XY network of six spins with a mode that reaches three spins

With Pauli matrices X, Y, Z, and no cut-off on the quanta, whose energy is the unit,
H = h + a†a + gV(a + a†), g = 0.3,
h = X₁ + X₂ + X₃ + X₄ + X₅ + X₆ + 0.25(X₁X₂ + Y₁Y₂ + X₁X₄ + Y₁Y₄ + X₂X₃ + Y₂Y₃ + X₂X₅ + Y₂Y₅ + X₂X₆ + Y₂Y₆ + X₃X₄ + Y₃Y₄ + X₄X₅ + Y₄Y₅ + X₄X₆ + Y₄Y₆),
V = X₃ + X₄ + X₆.
Enclose the lowest energy E.

Bounds are rounded outwards (lower ones down, upper ones up). Gaps come from the printed numbers.

h has the lowest level −4.553. With |A|² = A†A, dropping |a + gV|² leaves h − 0.09V² ≥ −5.142, where
V² = 3 + 2(X₃X₄ + X₃X₆ + X₄X₆).
The bound ignores the commutators
C = [h, V] = −0.5i(Y₁Z₄ + Y₂Z₃ + Y₂Z₆ + Y₃Z₄ + Z₃Y₄ + Z₄Y₅ + Y₄Z₆ + Z₄Y₆),
D = [V, C] = −Y₁Y₄ − Y₂Y₃ − Y₂Y₆ − Y₄Y₅ − 2(Y₃Y₄ − Z₃Z₄ + Y₄Y₆ − Z₄Z₆),
C†C = 2 + 0.5(Y₁Y₃ + Y₁Y₅ + Y₁Y₆ + X₃X₄ + Y₃Y₅ + Y₃Y₆ + X₄X₆ + Y₅Y₆) + Y₂Y₄ + Z₃Z₆ + 0.5(Y₁Y₂Z₃Z₄ + Y₁Y₂Z₄Z₆ + Y₂Z₃Z₄Y₅ + Y₂Y₃Z₄Z₆ + Y₂Z₃Z₄Y₆ + Y₂Z₄Y₅Z₆) + Y₂Z₃Y₄Z₆.

Eigenstates have ⟨[H, Va]⟩ = ⟨(C − V)a − gV²⟩ = 0. Adding cg times this and its adjoint turns the square into |a + g(1 − c)V − gcC|², and leaves h − g²[(1 + c²)V² − c(1 − c)D + c²C†C]. Its lowest level, a lower bound on E for any c, is at least −5.136 at c = 0.03, −5.133 at 0.05, −5.131 at 0.1, −5.135 at 0.15 and −5.147 at 0.2 (near the best of eleven values tried, 30 ms in all). For c = 0.1 the operator is
h − 0.0909V² + 0.0081D − 0.0009C†C = −0.2745 + X₁ + X₂ + X₃ + X₄ + X₅ + X₆ + 0.25(X₁X₂ + Y₁Y₂ + X₁X₄ + X₂X₃ + X₂X₅ + Y₂Y₅ + X₂X₆ + X₄X₅) − 0.00045(Y₁Y₃ + Y₁Y₅ + Y₁Y₆ + Y₃Y₅ + Y₃Y₆ + Y₅Y₆) + 0.2419(Y₁Y₄ + Y₂Y₃ + Y₂Y₆ + Y₄Y₅) − 0.0009(Y₂Y₄ + Z₃Z₆) + 0.06775(X₃X₄ + X₄X₆) + 0.2338(Y₃Y₄ + Y₄Y₆) + 0.0162(Z₃Z₄ + Z₄Z₆) − 0.1818X₃X₆ − 0.00045(Y₁Y₂Z₃Z₄ + Y₁Y₂Z₄Z₆ + Y₂Z₃Z₄Y₅ + Y₂Y₃Z₄Z₆ + Y₂Z₃Z₄Y₆ + Y₂Z₄Y₅Z₆) − 0.0009Y₂Z₃Y₄Z₆.

The adiabatic bound works with the coordinate q = (a + a†)/2 instead. The zero-point energy of an oscillator of frequency κ gives a†a ≥ (1 − κ²)q² − (1 − κ)/2, and what is left can be minimized at each q. The lowest level of h + 0.6qV is concave in q, so it lies above its chords, and its slope is at most 1.8 in size. At q = −1.2, −1, …, 1.2 it is at least −3.77, −3.831, −3.919, −4.034, −4.18, −4.349, −4.553, −4.801, −5.088, −5.401, −5.729, −6.066, −6.409. With κ = 0.3 the worst piece is −4.381 − 1.685q + 0.91q² − 0.35, at q ≈ 0.926, so E ≥ −5.512. A finer and wider grid gives −5.510 at κ = 0.3, and a coherent state at q = 0.85 gives E ≤ −5.089.

Ritz gives −4.899 with 1 quantum, −5.041 with 2, −5.1036 with 4 and −5.1070491 with 8. From below, E ≥ x if every 64×64 pivot Fₙ = h + n − x − (n + 1)g²VFₙ₊₁⁻¹V is positive, where a completed square shows Fₙ ≥ n/2 for large n. With that and Ritz at 17 quanta, E is in [−5.1070500, −5.1070499] (0.1 s). Relative to the shift from h's level (≈ 0.554) the gaps are 6.3% (square), 4.3% (commutator) and 73% (adiabatic).

uncertified means | h | V² | D | C†C
lowest level at c = 0 | −4.44 | 7.75 | 2.76 | 3.74
at c = 0.1 | −4.43 | 7.85 | 2.57 | 3.73
Ritz state, with ⟨a†a⟩ ≈ 0.68 | −4.41 | 7.98 | 2.27 | 3.69

As g varies, with the lower bounds on the left:
g | square | commutator (c) | adiabatic (κ) | E | coherent state
0.075 | −4.581 | −4.580 (0.15) | −4.710 (0.85) | [−4.578, −4.577] | −4.573
0.15 | −4.673 | −4.668 (0.15) | −4.908 (0.65) | [−4.659, −4.658] | −4.645
0.225 | −4.852 | −4.843 (0.1) | −5.167 (0.45) | [−4.826, −4.825] | −4.804
0.3 | −5.142 | −5.131 (0.1) | −5.510 (0.3) | [−5.108, −5.107] | −5.089
0.45 | −6.072 | −6.061 (0.05) | −6.496 (0.15) | [−6.038, −6.037] | −6.029
0.6 | −7.446 | −7.437 (0.05) | −7.897 (0.1) | [−7.418, −7.417] | −7.414